Zero-point isotope shift between ¹⁰B³¹P⁻ and ¹¹B³¹P⁻

The ²Σ⁺ state of ¹⁰B³¹P⁻, not rotating and with electron spin ignored, is modelled in cm⁻¹ on the whole line by

H = −6.43846 d²/dx² + V, V = 43290y² + 1700y³ + 500y⁴ − 900y⁵, y = 1 − e⁻ˣ < 1.

Here x = 1.7(r − 1.711) for a bond length r in Å, and the reduced mass 7.5668 u gives the kinetic coefficient K = 6.43846. V was fitted to CCSD(T)/def2-TZVPPD energies from 1.47 to 2.05 Å (rms error 2 cm⁻¹ about its unrounded minimum) and made to keep a single well outside that range; the rounded numbers define H.

For ¹¹B³¹P⁻ (reduced mass 8.12231 u) V is the same and K = 5.99811. With E(K) the lowest eigenvalue, bound Δ = E(6.43846) − E(5.99811), and the rms spread of r in ¹⁰B³¹P⁻. All claims are about this model, not about experiment.

Bounds, including derived ones and any figure marked "at least", are rounded outwards (lower ones down, upper ones up). Percentages of Δ come from the printed bounds, and ⟨V⟩ is the printed upper bound less the kinetic energy.

Sturm's theorem gives V ≥ 42674(y + 0.00024)² − 0.17, a Morse curve, so at each K used below

E(K) ≥ 1.00024√(42674K) − K/4 − 0.17.

This is 522.51 for ¹⁰B³¹P⁻ and 504.38 for ¹¹B³¹P⁻. The state exp(−px − be⁻ˣ) has kinetic energy Kp/2. For ¹⁰B³¹P⁻, p = 81.53 and b = 82 give 262.46382 and ⟨V⟩ ≈ 263.98125, so E ≤ 526.44507, with energy variance 3.602. For ¹¹B³¹P⁻, p = 84.53 and b = 85 give 253.51012 and ⟨V⟩ ≈ 254.66362, so E ≤ 508.17374, with energy variance 3.467. From V ≥ 42700(y + 0.0006)² − 2, the next levels are at least 1557 and 1503. Temple's inequality subtracts 3.602/1030.6 and 3.467/994.83, leaving the lower bounds 526.44157 and 508.17025.

Subtracting gives 14.3 ≤ Δ ≤ 22.1 with the Morse bound. But H is linear in K, so E(K) is concave, and the slope Δ/0.44035 lies between those of chords reaching a distance h further out on either side, to fictitious masses. Errors in E are then multiplied by 0.44035/h, while curvature costs more as h grows. With h = 0.9, the Morse formula gives E(7.33846) ≥ 557.73 and E(5.09811) ≥ 465.09, so

(557.73 − 526.44507)/0.9 ≤ Δ/0.44035 ≤ (508.17374 − 465.09)/0.9, or 15.3 ≤ Δ ≤ 21.1.

The table repeats this with three grades of bound on E, each also calculated at the fictitious masses. The last multiplies the trial state by a sextic in y (6 ms per mass), which gives [526.443923, 526.443924] and [508.172615, 508.172616] for the two real ones.

Δ from | Morse | Temple | Temple, 7 functions
subtraction | [14.3, 22.1] | [18.2678, 18.2749] | [18.271307, 18.271309]
h = 3 | [15.5, 22.3] | [16.2, 21.9] | [16.2, 21.9]
h = 0.9 | [15.3, 21.1] | [17.3, 19.4] | [17.3, 19.4]
h = 0.2 | [9, 27] | [17.80, 18.77] | [17.81, 18.77]
h = 0.06 | [−12, 47] | [17.88, 18.68] | [17.90, 18.65]
h = 0.01 | [−156, 186] | [17.77, 18.76] | [17.94, 18.62]

With the Morse bound, chords at h = 0.9 narrow the width from 43% of Δ to 32%. With Temple's, subtraction (0.039% of Δ) beats the best chords (4.4%, at h = 0.06). With 7 functions, subtraction (1.1×10⁻⁵% of Δ) beats the best chords (3.7%, at h = 0.01). The table's best ends give 18.271307 ≤ Δ ≤ 18.271309 cm⁻¹. The harmonic rule √43290·(√6.43846 − √5.99811) = 18.37361 is too high by at least 0.10; less the Morse term 0.44035/4 it is 18.26352, too low by at least 0.0077.

The slope dE/dK is ⟨−d²/dx²⟩. Chords to K = 6.43846 ± 0.006, with 11 functions, put it between 40.757 and 40.7762, so Heisenberg's inequality gives Var x ≥ 1/(4·40.7762). In the other direction, the sum rule Σₙ(Eₙ − E₀)|x₀ₙ|² = 6.43846 gives Var x ≤ 6.43846/(E₁ − E₀). From V ≥ 42800(y + 0.002)² − 11, E₂ ≥ 2578, and Lehmann's method with 10 functions proves E₁ − E₀ ≥ 1043.93. Dividing by the scale 1.7 Å⁻¹, the rms spread of r in ¹⁰B³¹P⁻ lies in [4.605, 4.620] pm. A grid solution has 4.613 pm, with 0.57% of the sum rule beyond n = 1 (both uncertified). The harmonic value 4.5934 pm is too low by at least 0.011 pm.

Gaps and ratios use the printed bounds unless stated. Intermediate decimals and uncertified values are each rounded from full precision, but the Morse term is subtracted from the harmonic rule as printed.